Ground-state bootstrap of a double well coupled to two harmonic modes

On the whole of ℝ³, with ħ = 1, H = ½(p_x² + p_y² + p_z²) + V and
  V = (x² − 1)² + 0.5(y − x)² + (z − y)².
Bound the ground energy E₀ on both sides.

Bounds, including derived ones, are rounded outwards (lower ones down, upper ones up). Widths, growth factors and percentages come from the printed numbers, and keep two significant digits.

Expanded, V = x⁴ − 1.5x² − xy + 1.5y² − 2yz + z² + 1. The ground state is invariant under (x, y, z) → (−x, −y, −z). The partial derivatives of V are
  V_x = 4x³ − 3x − y
  V_y = −x + 3y − 2z
  V_z = −2y + 2z
Stationarity, ⟨[H, O]⟩ = 0, gives
  O = xp_x: ⟨p_x²⟩ = 4⟨x⁴⟩ − 3⟨x²⟩ − ⟨xy⟩
  O = yp_y: ⟨p_y²⟩ = −⟨xy⟩ + 3⟨y²⟩ − 2⟨yz⟩
  O = zp_z: ⟨p_z²⟩ = −2⟨yz⟩ + 2⟨z²⟩
  O = xp_y − yp_x: −4⟨x³y⟩ − ⟨x²⟩ + 6⟨xy⟩ − 2⟨xz⟩ + ⟨y²⟩ = 0
  O = xp_z − zp_x: −4⟨x³z⟩ − 2⟨xy⟩ + 5⟨xz⟩ + ⟨yz⟩ = 0
So E₀ = ⟨ε⟩, with ε = 3x⁴ − 3x² − 2xy + 3y² − 4yz + 2z² + 1.

Every state has ⟨O†O⟩ ≥ 0, and the ground state also has ⟨O†[H, O]⟩ ≥ 0, as O cannot lower its energy. For O = ∂_x + W, with a polynomial W, these are ⟨P⟩ ≥ 0 and ⟨N⟩ ≥ 0, where
  P = xV_x + W² − W_x, N = ½V_xx − 2WV_x + 0.5|∇W|², and likewise in the other variables.

From below:
  O = ∂_x + 0.9x − 0.5y − 0.2z: P₁ = 4x⁴ − 2.19x² − 1.9xy − 0.36xz + 0.25y² + 0.2yz + 0.04z² − 0.9
  O = ∂_y − 0.5x + 1.4y − 0.8z: P₂ = 0.25x² − 2.4xy + 0.8xz + 4.96y² − 4.24yz + 0.64z² − 1.4
  O = ∂_z − 0.2x − 0.8y + 1.1z: P₃ = 0.04x² + 0.32xy − 0.44xz + 0.64y² − 3.76yz + 3.21z² − 1.1
  ε − 0.5P₁ − 0.5P₂ − 0.5P₃ = x⁴ − 2.05x² − 0.01xy + 0.075y² − 0.1yz + 0.055z² + 2.7
This equals 1.62 + Σ vᵀGv, where the positive pivots of G's Gaussian elimination show that it is a sum of squares:
  v = (x², 1), G = [1, −1.0275; −1.0275, 1.08], pivots ≈ 1.0, 0.024
  v = (z, y, x), G = [0.055, −0.05, 0; −0.05, 0.075, −0.005; 0, −0.005, 0.005], pivots ≈ 0.055, 0.030, 0.0042
Hence E₀ ≥ 1.62.

Give weight 1 to x and weight 2 to y, z and each momentum. Both conditions, for all O up to a total weight, and stationarity, for products of two such O, form a semidefinite program in the moments. Its least and greatest ⟨H⟩ bound E₀, and its duals are checked exactly. The width between the bounds is relative to the zero-point energy, E₀ − min V ≈ 2.41.

constraints | free moments | lower | upper | width | seconds
⟨V⟩ with position moments only | 7 | 0 | none | — | 0.01
weight 2, without ⟨O†[H, O]⟩ ≥ 0 | 6 | 1.70 | none | — | 0.01
weight 2 (8 operators) | 6 | 1.70 | 2.59 | 0.37 | 0.03
weight 3 (14 operators) | 15 | 2.365 | 2.59 | 0.093 | 0.04
weight 4 (35 operators) | 31 | 2.40864 | 2.4101 | 6.1×10⁻⁴ | 0.2
weight 5 (56 operators) | 69 | 2.4089741 | 2.4089818 | 3.2×10⁻⁶ | 1
weight 6 (112 operators) | 107 | 2.40897758 | 2.40897759 | 4.1×10⁻⁹ | 14

Trial states give E₀ ≤ 2.71 (Hartree product) and E₀ ≤ 2.40897770 (24 oscillator states a variable). The bootstrap's upper bound passes the first at weight 2.

With constraints left out at weight 4, each bound's distance from the opposite end of the best interval, [2.40897758, 2.40897759], grows by the factor in brackets:

restriction | lower | upper
no product of two momenta | 2.4066 (×7.0) | 2.480 (×63)
⟨O†O⟩ only to weight 3 | 2.4070 (×5.9) | 2.471 (×55)
no O of weight 4 acts on x | 2.366 (×130) | 2.59 (×160)
no O of weight 4 acts on y | 2.4073 (×5.0) | 2.475 (×59)
no O of weight 4 acts on z | 2.4073 (×5.0) | 2.473 (×57)

The same constraints bound other means. The further columns are uncertified.

mean of | certified at weight 4 | a loose optimum at weight 2, without ⟨O†[H, O]⟩ ≥ 0 | Hartree product state
x² | [0.5507, 0.5526] | 1.03 | 0.46
y² | [0.6506, 0.6528] | 1.03 | 0.29
z² | [0.7536, 0.7560] | 1.11 | 0.35
xy | [0.2854, 0.2874] | 0.70 | 0 within 10⁻⁴
yz | [0.4586, 0.4610] | 0.83 | 0 within 10⁻⁴
xz | [0.2526, 0.2547] | 0.65 | 0 within 10⁻⁴
x⁴ | [0.6693, 0.6718] | 1.06 | 0.50
p_x² | [0.7395, 0.7423] | 0.46 | 0.63

The covariance of x and y is in [0.2854, 0.2874], so they are correlated. The variance of z is at least 0.753, so the dipole sum rule makes its polarizability at least 4 × 0.753² ≥ 2.268. A Gaussian with variances 0.39, 0.29 and 0.35 gives E₀ ≤ 2.765, above the best upper bound by 15% of the zero-point energy.